Quantum bond vibrations in an acyclic C₉H₁₁⁻ skeleton

In a Su–Schrieffer–Heeger model without Coulomb terms, 10 π electrons in all, each of spin ½, move on 9 carbon atoms, bonded along 1–2–3–4–5–6, 3–9, 4–7–8. The one-electron matrix h has −t on each of the 8 bonds, and each t is the coordinate of its own untruncated oscillator, with the potential (t − 1)²/κ and the quantum ω. In units of an unstrained bond's hopping, κ = 0.5 and ω = 0.1. Enclose the ground energy E, counted from the free oscillators' zero-point energy.

Bounds are rounded outwards (lower ones down, upper ones up), and both terms of a bond's energy are rounded so as to lower it. The tables' gaps come from the printed numbers.

At t = 1, det(x + h) = x(x − 1)(x + 1)(x² − 2)(x⁴ − 5x² + 2). The occupied Hückel levels are −2.136, −1.414, −1.000, −0.662, 0, which give −10.424. A Lewis structure that doubles 1–2, 3–9, 5–6, 7–8, at t = 1.5, gives E ≤ −4·2.5 = −10.

At any geometry the electrons' energy is at least −tr|X| + μ, with X = h − μ, and tr|X| ≤ tr(A + XA⁻¹X)/2 for every matrix A > 0. That is quadratic in the t's, so H lies above a set of softened harmonic oscillators. For μ = 0 and a diagonal A, each atom adds −A/2. A bond gains −ct², with c the mean of 1/A on its two atoms, and its ground energy is −c/(1 − κc) + (ω/2)(√(1 − κc) − 1).
A = 1.8, as in McClelland's bound, gives E ≥ −9·0.9 − 8(0.7693 + 0.0076) = −14.3152. Better, take A = 1.4 on the four atoms with one bond, 2 on the three atoms with two bonds and 2.3 on the two atoms with three bonds:
three bonds of type 1–2: c = 17/28, 1 − κc = 39/56, energy −0.8718 − 0.0083
one bond of type 1–3: c = 185/322, 1 − κc = 459/644, energy −0.8062 − 0.0078
three bonds of type 2–3: c = 43/92, 1 − κc = 141/184, energy −0.61 − 0.0063
one bond of type 3–3: c = 10/23, 1 − κc = 18/23, energy −0.5556 − 0.0058
So E ≥ −(4·1.4 + 3·2 + 2·2.3)/2 − 3·0.8801 − 1·0.814 − 3·0.6163 − 1·0.5614 = −13.9646.

From above, relaxing the bonds to t = 1 + κp, with p the bond order, moves the levels to −2.72, −1.91, −1.42, −1.02, 0, at an elastic cost of 1.875. From the unrounded levels, that determinant gives E ≤ −12.282, and mixing in states with one phonon and one electron–hole pair gives E ≤ −12.301 (0.2 s). The unrounded levels' HOMO–LUMO gap goes from 0.662 to 1.019. The tables give upper minus lower bound relative to the upper bound's gain over Hückel, here 1.877. The choice A = |X|, with μ at the Fermi level, makes the inequality exact at one geometry. At the relaxed one its diagonal is 1.37, 1.78, 2.08, 1.92, 1.81, 1.33, 1.81, 1.33, 1.23. The first two rows are worked above, and each later bound is a separate certificate with a full matrix A.
A | E ≥ | gap
a number | −14.3152 | 107%
by number of bonds | −13.9646 | 89%
|X| with every t ≈ 1.33 | −12.545 | 13%
|X| at the relaxed geometry | −12.379 | 4.2%
optimized (50 ms) | −12.377 | 4.0%

At the relaxed geometry the comparison potential touches the true one and is convex, so for classical nuclei that geometry is the global minimum (to 10⁻⁶ in energy). The optimized A leaves frequencies of 0.68, 0.69, 0.70, 0.73, 0.79, 0.83, 0.85, 0.87 times ω. Against the determinant it loses 0.095, 1.5% of that in the potential's minimum and 98.5% in zero-point energy, while the phonon admixture gains 0.019. Uncertified:
bonds | Hückel p | relaxed t | mean t in the lower bound
1–2 | 0.91 | 1.47 | 1.46
2–3 | 0.41 | 1.17 | 1.18
3–4 | 0.46 | 1.23 | 1.22
3–9 | 0.76 | 1.40 | 1.39
4–5, 4–7 | 0.51 | 1.24 | 1.24
5–6, 7–8 | 0.83 | 1.42 | 1.42

one change | range of relaxed t | E ≥, relaxed A | E ≥, optimized A | E ≤ | gap
ω = 0.03 | as above | −12.312 | −12.311 | −12.288 | 1.2%
ω = 0.3 | as above | −12.571 | −12.559 | −12.335 | 12%
ω = 0.5 | as above | −12.763 | −12.732 | −12.363 | 19%
ω = 1 | as above | −13.244 | −13.139 | −12.419 | 36%
κ = 0.1 | 1.04 to 1.09 | −10.816 | −10.816 | −10.797 | 5.1%
κ = 0.2 | 1.08 to 1.18 | −11.207 | −11.206 | −11.172 | 4.5%
κ = 0.3 | 1.11 to 1.28 | −11.597 | −11.597 | −11.547 | 4.5%
κ = 1.2 | 1.34 to 2.15 | −15.127 | −15.120 | −14.967 | 3.4%
κ = 1.5 | 1.40 to 2.45 | unstable | −16.303 | −16.119 | 3.2%